Enclosing the natural occupation numbers of azete

Azete, C₃H₃N, is the planar ring N–CH–CH–CH, numbered 1 to 4 in that order. The ring atoms lie on a circle in the yz plane, with z pointing from its centre to N1 and numbers increasing from +z towards +y, and outside bonds are radial. It has N1–C2 = 1.28, C2–C3 = 1.55, C3–C4 = 1.34, C4–N1 = 1.55 and C–H = 1.09 Å. Ĥ is the Coulomb Hamiltonian of 4 π electrons (24 more are frozen) in 4 orbitals: π₁² π₂² of Hartree–Fock (RHF) in cc-pVDZ, and the 2 virtual π combinations closest to the STO-3G space. Its rounded integrals define a finite-basis problem, not the continuum one. Energies are in mEh, with totals counted from E(RHF) = −169.648 Eh. The Fock levels are π₁ −521 (34% on N1), π₂ −316 (34% on C3), π₃ 171 (32% on C2) and π₄ 360 (28% on C3). Percentages are uncertified weights of orbitals on atoms and, below, of vectors in excitations i → a of the RHF determinant (only the largest are listed).

ψ is the lowest of 20 ¹A′ states (in Cs), and n₁ ≥ … ≥ n₄ are the eigenvalues of its spin-summed one-electron density matrix. Given sharp floors L under its energy and β under the next level, bound them from the energies E and occupations of trial states φ: the normalized Møller–Plesset wavefunctions through a given order. Bounds are rounded outwards. Widths are taken from the printed bounds; other table entries, intermediate steps and diagnostics use unrounded values.

As an exception, sums of occupations come from their rounded bounds. The margin (±) from Weyl's inequality is rounded up.

The second ¹A′ level (64% π₂ → π₃), rounded down, is β = 205. A verified Cholesky factorization of Ĥ − β plus a rank-one term proves that only ψ lies below it (this step needs the whole matrix, and is not timed below). A converged Temple bound gives L ≈ −65.170. By Eckart, the angle between φ and ψ has sin²θ ≤ (E − L)/(β − L). Half of any orbital's occupation is a probability, sin²α, and no measurement separates two states by more than their angle, so α moves by at most θ. By min–max this holds for each n_k.

Order 2 lies 4.2004 above L, so θ ≤ arcsin √(4.2004/270.170) ≈ 0.1251. Its n₃ = 0.0623 has α = 0.1774, so ψ's lies between 2 sin²(0.1774 − θ) and 2 sin²(0.1774 + θ), in [0.005, 0.178]. Its n₂ = 1.9362 has α = 1.3912, so ψ's lies between 2 sin²(1.3912 − θ) and 2 sin²(1.3912 + θ), in [1.820, 1.995]. Weyl's inequality with the trace distance gives only n₃ = 0.0623 ± 0.250, which does not even prove it positive. The last column divides by the uncertified true n₃ = 0.119.
φ | dimension | ms to find φ | E − L | θ ≤ | true θ (uncertified) | n₂ of φ | of ψ | n₃ of φ | of ψ | width/n₃
RHF | 1 | <0.1 | 65.2 | 0.514 | 0.31 | 2 | [1.517, 2] | 0 | [0, 0.483] | 4.1
order 1 | 15 | 0.2 | 15.1 | 0.239 | 0.17 | 1.9708 | [1.751, 2] | 0.0283 | [0, 0.246] | 2.1
order 2 | 20 | 0.3 | 4.20 | 0.126 | 0.093 | 1.9362 | [1.820, 1.995] | 0.0623 | [0.005, 0.178] | 1.5
order 3 | 20 | 0.3 | 1.23 | 0.0676 | 0.052 | 1.9127 | [1.849, 1.960] | 0.0859 | [0.039, 0.149] | 0.92
order 4 | 20 | 0.4 | 0.367 | 0.0369 | 0.030 | 1.8983 | [1.863, 1.929] | 0.1005 | [0.070, 0.136] | 0.55
order 6 | 20 | 0.6 | 0.0399 | 0.0122 | 0.010 | 1.8856 | [1.874, 1.897] | 0.1138 | [0.102, 0.126] | 0.20
order 8 | 20 | 0.7 | 0.00614 | 0.00477 | 0.0042 | 1.8820 | [1.8774, 1.8865] | 0.1177 | [0.1132, 0.1223] | 0.076

With order 8's θ ≤ 0.00477:
occupation | φ's natural orbital | in φ | α | in ψ
n₁ | 97% π₁ | 1.9309 | 1.3838 | [1.9273, 1.9344]
n₂ | 97% π₂ | 1.8820 | 1.3254 | [1.8774, 1.8865]
n₃ | 100% π₃ | 0.1177 | 0.2450 | [0.1132, 0.1223]
n₄ | 100% π₄ | 0.0695 | 0.1875 | [0.0660, 0.0730]

The weak occupations, from n₃ on, add up to [0.179, 0.196], while 4 less the others gives [0.179, 0.196]. Between 0.02 and 1.98, a common rule for choosing active orbitals, lie n₁ to n₄, and provably no others. Lowering L by 0.1 would widen n₃ to [0.099, 0.138], by 1 to [0.067, 0.182] and by 10 to [0.006, 0.356].